Heisenberg tree of seven spins with a staggered mode

With Pauli matrices X, Y, Z, and no cut-off on the quanta, whose energy is the unit,
H = h + a†a + gV(a + a†), g = 0.2,
h = 0.5(X₁X₂ + Y₁Y₂ + Z₁Z₂ + X₂X₃ + Y₂Y₃ + Z₂Z₃ + X₃X₄ + Y₃Y₄ + Z₃Z₄ + X₃X₆ + Y₃Y₆ + Z₃Z₆ + X₃X₇ + Y₃Y₇ + Z₃Z₇ + X₄X₅ + Y₄Y₅ + Z₄Z₅),
V = Z₁ − Z₂ + Z₃ − Z₄ + Z₅ − Z₆ − Z₇.
Enclose the lowest energy E.

Bounds are rounded outwards (lower ones down, upper ones up). Gaps come from the printed numbers.

h has the lowest level −5.409. With |A|² = A†A, dropping |a + gV|² leaves h − 0.04V² ≥ −6.464, where
V² = 7 − 2(Z₁Z₂ − Z₁Z₃ + Z₁Z₄ − Z₁Z₅ + Z₁Z₆ + Z₁Z₇ + Z₂Z₃ − Z₂Z₄ + Z₂Z₅ − Z₂Z₆ − Z₂Z₇ + Z₃Z₄ − Z₃Z₅ + Z₃Z₆ + Z₃Z₇ + Z₄Z₅ − Z₄Z₆ − Z₄Z₇ + Z₅Z₆ + Z₅Z₇ − Z₆Z₇).
The bound ignores the commutators
C = [h, V] = 2i(X₁Y₂ − Y₁X₂ − X₂Y₃ + Y₂X₃ + X₃Y₄ − Y₃X₄ + X₃Y₆ − Y₃X₆ + X₃Y₇ − Y₃X₇ − X₄Y₅ + Y₄X₅),
D = [V, C] = −8(X₁X₂ + Y₁Y₂ + X₂X₃ + Y₂Y₃ + X₃X₄ + Y₃Y₄ + X₃X₆ + Y₃Y₆ + X₃X₇ + Y₃Y₇ + X₄X₅ + Y₄Y₅),
C†C = 48 − 8(Z₁Z₂ − X₁X₃ − Y₁Y₃ + Z₂Z₃ − X₂X₄ − Y₂Y₄ − X₂X₆ − Y₂Y₆ − X₂X₇ − Y₂Y₇ + Z₃Z₄ − X₃X₅ − Y₃Y₅ + Z₃Z₆ + Z₃Z₇ + Z₄Z₅ − X₄X₆ − Y₄Y₆ − X₄X₇ − Y₄Y₇ − X₆X₇ − Y₆Y₇) + 8(X₁Y₂X₃Y₄ − X₁Y₂Y₃X₄ − Y₁X₂X₃Y₄ + Y₁X₂Y₃X₄ + X₁Y₂X₃Y₆ − X₁Y₂Y₃X₆ − Y₁X₂X₃Y₆ + Y₁X₂Y₃X₆ + X₁Y₂X₃Y₇ − X₁Y₂Y₃X₇ − Y₁X₂X₃Y₇ + Y₁X₂Y₃X₇ − X₁Y₂X₄Y₅ + X₁Y₂Y₄X₅ + Y₁X₂X₄Y₅ − Y₁X₂Y₄X₅ + X₂Y₃X₄Y₅ − X₂Y₃Y₄X₅ − Y₂X₃X₄Y₅ + Y₂X₃Y₄X₅ − X₃X₄Y₅Y₆ + X₃Y₄X₅Y₆ + Y₃X₄Y₅X₆ − Y₃Y₄X₅X₆ − X₃X₄Y₅Y₇ + X₃Y₄X₅Y₇ + Y₃X₄Y₅X₇ − Y₃Y₄X₅X₇).

Eigenstates have ⟨[H, Va]⟩ = ⟨(C − V)a − gV²⟩ = 0. Adding cg times this and its adjoint turns the square into |a + g(1 − c)V − gcC|², and leaves h − g²[(1 + c²)V² − c(1 − c)D + c²C†C]. Its lowest level, a lower bound on E for any c, is at least −6.390 at c = 0.05, −6.349 at 0.1, −6.343 at 0.15, −6.371 at 0.2 and −6.436 at 0.25 (near the best of eleven values tried, 50 ms in all). For c = 0.15 the operator is
h − 0.0409V² + 0.0051D − 0.0009C†C.

The adiabatic bound works with the coordinate q = (a + a†)/2 instead. The zero-point energy of an oscillator of frequency κ gives a†a ≥ (1 − κ²)q² − (1 − κ)/2, and what is left can be minimized at each q. The lowest level of h + 0.4qV is concave in q, so it lies above its chords, and its slope is at most 2.8 in size. At q = 0, ±0.2, …, ±1.6 it is at least −5.409, −5.644, −5.962, −6.337, −6.749, −7.188, −7.647, −8.121, −8.606. With κ = 0.15 the worst piece is −4.893 − 2.295q + 0.9775q² − 0.425, at q ≈ 1.174, so E ≥ −6.666. A finer and wider grid gives −6.665 at κ = 0.15, and a coherent state at q = 1.15 gives E ≤ −6.207.

Ritz gives −5.811 with 1 quantum, −6.039 with 2, −6.219 with 4 and −6.25542 with 8. From below, E ≥ x if every 128×128 pivot Fₙ = h + n − x − (n + 1)g²VFₙ₊₁⁻¹V is positive, where a completed square shows Fₙ ≥ n/2 for large n. With that and Ritz at 22 quanta, E is in [−6.2555970, −6.2555969] (0.3 s). Relative to the shift from h's level (≈ 0.847) the gaps are 25% (square), 10% (commutator) and 48% (adiabatic).

uncertified means | h | V² | D | C†C
lowest level at c = 0 | −5.14 | 33.08 | 45.40 | 77.14
at c = 0.15 | −5.03 | 35.48 | 42.09 | 80.54
Ritz state, with ⟨a†a⟩ ≈ 1.3 | −4.91 | 36.73 | 39.46 | 89.66

As g varies, with the lower bounds on the left:
g | square | commutator (c) | adiabatic (κ) | E | coherent state
0.05 | −5.460 | −5.447 (0.2) | −5.552 (0.85) | [−5.437, −5.436] | −5.423
0.1 | −5.622 | −5.574 (0.2) | −5.765 (0.6) | [−5.535, −5.534] | −5.486
0.15 | −5.935 | −5.841 (0.15) | −6.103 (0.35) | [−5.768, −5.767] | −5.700
0.2 | −6.464 | −6.343 (0.15) | −6.665 (0.15) | [−6.256, −6.255] | −6.207
0.3 | −8.391 | −8.276 (0.1) | −8.676 (0.05) | [−8.211, −8.210] | −8.189
0.4 | −11.506 | −11.412 (0.05) | −11.850 (0.05) | [−11.366, −11.365] | −11.354